Ground-state bootstrap of an anharmonic well in a magnetic field

A spinless particle of unit mass and charge moves in ℝ², with ħ = 1, in a uniform field B = 2 across the plane. H = ½(p − A)² + V, with A = ½B(−y, x) and
  V = −0.5(x² + y²) + 0.1(x² + y²)² − 0.5x²y² + 0.1(x² + y²)³ + (x³ − 3xy²).
Bound the ground energy E₀ on both sides.

Bounds, including those on V and trial energies, are rounded outwards (lower ones down, upper ones up). Widths, growth factors and percentages come from the printed numbers, and keep two significant digits.

Expanded,
  H = 0.5p_x² + 0.5p_y² − xp_y + yp_x + 0.1x⁶ + 0.3x⁴y² + 0.3x²y⁴ + 0.1y⁶ + 0.1x⁴ − 0.3x²y² + 0.1y⁴ + x³ − 3xy².
Means are averaged over the symmetry y → −y with complex conjugation. The equations of motion are
  i[H, x] = p_x + y
  i[H, y] = p_y − x
  i[H, p_x] = p_y − 0.6x⁵ − 1.2x³y² − 0.6xy⁴ − 0.4x³ + 0.6xy² − 3x² + 3y²
  i[H, p_y] = −p_x − 0.6x⁴y − 1.2x²y³ − 0.6y⁵ + 0.6x²y − 0.4y³ + 6xy
and stationarity gives
  O = y: ⟨p_y⟩ − ⟨x⟩ = 0
  O = p_x: ⟨p_y⟩ − 0.6⟨x⁵⟩ − 1.2⟨x³y²⟩ − 0.6⟨xy⁴⟩ − 0.4⟨x³⟩ + 0.6⟨xy²⟩ − 3⟨x²⟩ + 3⟨y²⟩ = 0
  O = xy: ⟨xp_y⟩ + ⟨yp_x⟩ − ⟨x²⟩ + ⟨y²⟩ = 0
  O = xp_x: ⟨p_x²⟩ + ⟨xp_y⟩ + ⟨yp_x⟩ − 0.6⟨x⁶⟩ − 1.2⟨x⁴y²⟩ − 0.6⟨x²y⁴⟩ − 0.4⟨x⁴⟩ + 0.6⟨x²y²⟩ − 3⟨x³⟩ + 3⟨xy²⟩ = 0
  O = yp_y: ⟨p_y²⟩ − ⟨xp_y⟩ − ⟨yp_x⟩ − 0.6⟨x⁴y²⟩ − 1.2⟨x²y⁴⟩ − 0.6⟨y⁶⟩ + 0.6⟨x²y²⟩ − 0.4⟨y⁴⟩ + 6⟨xy²⟩ = 0
No operator lowers the ground energy, so ⟨O†[H, O]⟩ ≥ 0:
  O = x − iy: −⟨xp_y⟩ + ⟨yp_x⟩ + ⟨x²⟩ + ⟨y²⟩ + 1 ≥ 0
  O = p_x + ip_y: −⟨p_x²⟩ − ⟨p_y²⟩ + 0.6⟨x⁵p_y⟩ − 0.6⟨x⁴yp_x⟩ + 1.2⟨x³y²p_y⟩ − 1.2⟨x²y³p_x⟩ + 0.6⟨xy⁴p_y⟩ − 0.6⟨y⁵p_x⟩ + 0.4⟨x³p_y⟩ + 0.6⟨x²yp_x⟩ − 0.6⟨xy²p_y⟩ − 0.4⟨y³p_x⟩ + 3⟨x²p_y⟩ + 6⟨xyp_x⟩ − 3⟨y²p_y⟩ + 1.8⟨x⁴⟩ + 3.6⟨x²y²⟩ + 1.8⟨y⁴⟩ + 0.3⟨x²⟩ + 0.3⟨y²⟩ ≥ 0
  O = p_x − ip_y: ⟨p_x²⟩ + ⟨p_y²⟩ − 0.6⟨x⁵p_y⟩ + 0.6⟨x⁴yp_x⟩ − 1.2⟨x³y²p_y⟩ + 1.2⟨x²y³p_x⟩ − 0.6⟨xy⁴p_y⟩ + 0.6⟨y⁵p_x⟩ − 0.4⟨x³p_y⟩ − 0.6⟨x²yp_x⟩ + 0.6⟨xy²p_y⟩ + 0.4⟨y³p_x⟩ − 3⟨x²p_y⟩ − 6⟨xyp_x⟩ + 3⟨y²p_y⟩ + 1.8⟨x⁴⟩ + 3.6⟨x²y²⟩ + 1.8⟨y⁴⟩ + 0.3⟨x²⟩ + 0.3⟨y²⟩ ≥ 0
  O = p_x − ix: −⟨p_x²⟩ + ⟨xp_y⟩ − ⟨yp_x⟩ − 0.6⟨x⁶⟩ − 1.2⟨x⁴y²⟩ − 0.6⟨x²y⁴⟩ + 1.1⟨x⁴⟩ + 2.4⟨x²y²⟩ + 0.3⟨y⁴⟩ − 3⟨x³⟩ + 3⟨xy²⟩ + 0.6⟨x²⟩ − 0.3⟨y²⟩ + 3⟨x⟩ + 0.5 ≥ 0
  O = p_y − iy: −⟨p_y²⟩ + ⟨xp_y⟩ − ⟨yp_x⟩ − 0.6⟨x⁴y²⟩ − 1.2⟨x²y⁴⟩ − 0.6⟨y⁶⟩ + 0.3⟨x⁴⟩ + 2.4⟨x²y²⟩ + 1.1⟨y⁴⟩ + 6⟨xy²⟩ − 0.3⟨x²⟩ + 0.6⟨y²⟩ − 3⟨x⟩ + 0.5 ≥ 0
Products of x and p are Weyl-ordered.

The lowest Landau level and V ≥ −4.031, which a sum of squares proves, give E₀ ≥ −3.031.

By themselves, squares O†O with O above weight 3 add nothing, since their leading terms can't cancel. They count in the rows that impose both ⟨O†O⟩ ≥ 0 and ⟨O†[H, O]⟩ ≥ 0. The weights are 1 for x and y and 3 for each momentum. The table has the least and greatest ⟨H⟩ that the constraints allow, for all O up to a weight, from exactly checked semidefinite duals. The width between them is relative to E₀ − min V ≈ 4.01.

constraints | free moments | lower | upper | width | seconds
squares only | 27 | −1.42 | none | — | 0.02
both, weight 3 | 27 | −1.42 | 1.17 | 0.65 | 0.04
both, weight 4 | 48 | −0.20 | 0.66 | 0.21 | 0.2
both, weight 5 | 76 | −0.073 | 0.46 | 0.13 | 0.8
both, weight 6 | 106 | −0.02473 | 0.38 | 0.10 | 3
both, weight 7 | 148 | −0.024107 | 0.041 | 0.016 | 16
both, weight 8 | 202 | −0.02409222 | −0.0149 | 0.0023 | 60

A trial state with 46 oscillator states a mode gives E₀ ≤ −0.02409196. With constraints left out at weight 6, each bound's distance from the opposite end of the best interval, [−0.02409222, −0.02409196], grows by the factor in brackets:

restriction | lower | upper
momenta appear in no product | −0.27 (×390) | 0.93 (×2.4)
no product of two momenta | −0.0328 (×14) | 0.39 (×1.0)
no O above weight 3 mixes variables | −0.104 (×130) | 0.63 (×1.6)
⟨O†[H, O]⟩ ≥ 0 only to weight 5, stationarity kept | −0.0265 (×3.8) | 0.39 (×1.0)
⟨O†O⟩ only to weight 5 | −0.0313 (×11) | 0.40 (×1.0)

With ⟨H⟩ at most the trial state's energy, the constraints bound other means, beside uncertified values.

mean of | certified at weight 6 | an optimum with squares only
L = xp_y − yp_x | [1.944, 1.982] | 2.40
x² + y² | [2.324, 2.347] | 2.83
x | [0.7454, 0.7546] | 0.078
x² − y² | [−0.902, −0.888] | −0.0056
(x² + y²)² | [6.873, 6.948] | 8.39

The trial states (x + iy)ᵐ exp(−(x² + y²)/4v) have energies
  m = 0: 0.25/v + 0.3v² + 4.8v³ ≤ 0.957 at v = 0.35
  m = 1: 0.5/v − 1 + 0.9v² + 19.2v³ ≤ 1.267 at v = 0.3
At B = 0, weight 6 and a trial state put the ground energy in [−0.2650, −0.2636], so the diamagnetic shift is in [0.23950, 0.24091]. Keeping the zero-field state adds B²⟨x² + y²⟩/8 ≈ 1.045, which is 330% above the shift's upper bound. In other fields, at weight 6:

B | E₀ | ⟨xp_y − yp_x⟩
1 | [−0.20, 0.14] | [0.55, 1.01]
3 | [0.18, 0.63] | [2.1, 3.4]
4 | [0.42, 0.92] | [3.1, 4.6]